One- and two-photon Jaynes–Cummings model with a Stark term: lowest level of a sector

A doublet (σz = ±1, σ₊ = σ₋† = |↑⟩⟨↓|) couples to an untruncated oscillator a. In units of a's quantum,
H = a†a + σz − 0.25σz a†a + 0.25(a²σ₊ + a†²σ₋) + 0.2(aσ₊ + a†σ₋).
Enclose the lowest energy E among the states that H connects to |1,↓⟩ (one quantum).

Bounds, which may include a small safety margin, are rounded outwards (lower ones down, upper ones up). Gaps, misses and percentage errors come from the printed numbers.

a²σ₊ annihilates |1,↓⟩, and aσ₊ and a†²σ₋ alternately generate |1,↓⟩, |0,↑⟩, |2,↓⟩, |1,↑⟩, |3,↓⟩, …. In this chain d(n) = ⟨n|H|n⟩ and β(n) = ⟨n−1|H|n⟩², counting sites from 0.
|j+1,↓⟩: d(2j) = (j+1) − 1 + 0.25(j+1) = 1.25j + 0.25, β(2j) = 0.0625j(j+1).
|j,↑⟩: d(2j+1) = j + 1 − 0.25j = 0.75j + 1, β(2j+1) = 0.04(j+1).
Thus d = 0.25, 1, 1.5, 1.75, 2.75, 2.5, 4, 3.25, … and β = 0, 0.04, 0.125, 0.08, 0.375, 0.12, 0.75, 0.16, ….

For any weight q > 0, a link can lower the energy by at most qψ(n)² + (β/q)ψ(n−1)², by a completed square. So H ≥ diag R, with R(n) = d(n) − q(n) − β(n+1)/q(n+1) and q(0) = 0. The weights q(2j) = 0.625(j+1) and q(2j+1) = 0.64(j+1) give, for n ≥ 1,
R(2j) = 1.25j + 0.25 − 0.625(j+1) − 0.0625 = 0.625j − 0.4375,
R(2j+1) = 0.75j + 1 − 0.64(j+1) − 0.1(j+1) = 0.01j + 0.26.
So R = 0.1875, 0.26, 0.1875, 0.27, 0.8125, … and E ≥ R(0) = 0.1875.

Now keep sites 0 to 3 exact. For the tail, q(2j) = 0.5(j+1) and q(2j+1) = 0.5(j+1) give, for n ≥ 1,
R(2j) = 1.25j + 0.25 − 0.5(j+1) − 0.08 = 0.75j − 0.33,
R(2j+1) = 0.75j + 1 − 0.5(j+1) − 0.125(j+1) = 0.125j + 0.375.
Beyond site 3, R(n) ≥ R(5) = 0.625 ≥ x = 0.1932, so there the pivots of H − x, eliminated inwards by p(n) = d(n) − x − β(n+1)/p(n+1), are at least q(n). From q(4) = 1.5, rounding down:
p(3): 1.5568 − 0.375/1.5 → 1.3068
p(2): 1.3068 − 0.08/1.3068 → 1.2455
p(1): 0.8068 − 0.125/1.2455 → 0.7064
p(0): 0.0568 − 0.04/0.7064 → 0.0001
All are positive, so E ≥ 0.1932. The state ψ = (50, −14, 4, −1) has Σψ² = 2713 and Σdψ² = 625 + 196 + 24 + 1.75 = 846.75, and the links subtract 2(700√0.04 + 56√0.125 + 4√0.08) ≥ 321.86, so ⟨H⟩ ≤ (846.75 − 321.86)/2713 ≤ 0.1935.

The coupling lowers the level by S = d(0) − E ≈ 0.0566. Each row is a separate certificate, whose pivots keep more digits than the worked ones.
last site kept | lower (pivots) | upper (chain cut there) | gap/S | time
1 | 0.1914 | 0.2001 | 0.15 | 3 ms
2 | 0.19325 | 0.19371 | 0.0081 | 3 ms
3 | 0.193364 | 0.193423 | 0.0010 | 3 ms
4 | 0.1933896 | 0.1933908 | 2.1e-5 | 4 ms
5 | 0.19338991 | 0.19339006 | 2.7e-6 | 4 ms
6 | 0.1933899876 | 0.1933899893 | 3.0e-8 | 3 ms

The bound 0.1875 misses by 10% of S, of which 91.2% is ⟨R⟩ − R(0) and 8.8% the dropped squares. Uncertified, ⟨a†a⟩ ≈ 0.932 and ⟨σz⟩ ≈ −0.852.

Second-order perturbation theory about site 0 gives 0.25 − 0.04/0.75 ≈ 0.196667, which is too high by 5.8% of S. Fourth order adds (0.04/0.75²)(0.04/0.75 − 0.125/1.25) ≈ −0.003319, and the sum, 0.193348, is too low by 0.074% of S.

With the couplings scaled by λ, new round weights, and the miss and S taken from each row's upper bound:
λ | bound from the least R | E | its miss/S
0.25 | 0.246000 | [0.246653, 0.246654] | 20%
0.5 | 0.23400 | [0.23645, 0.23646] | 18%
1.5 | 0.0700 | [0.1137, 0.1138] | 32%
2 | −0.250 | [−0.013, −0.012] | 91%
3 | −2.200 | [−0.516, −0.515] | 220%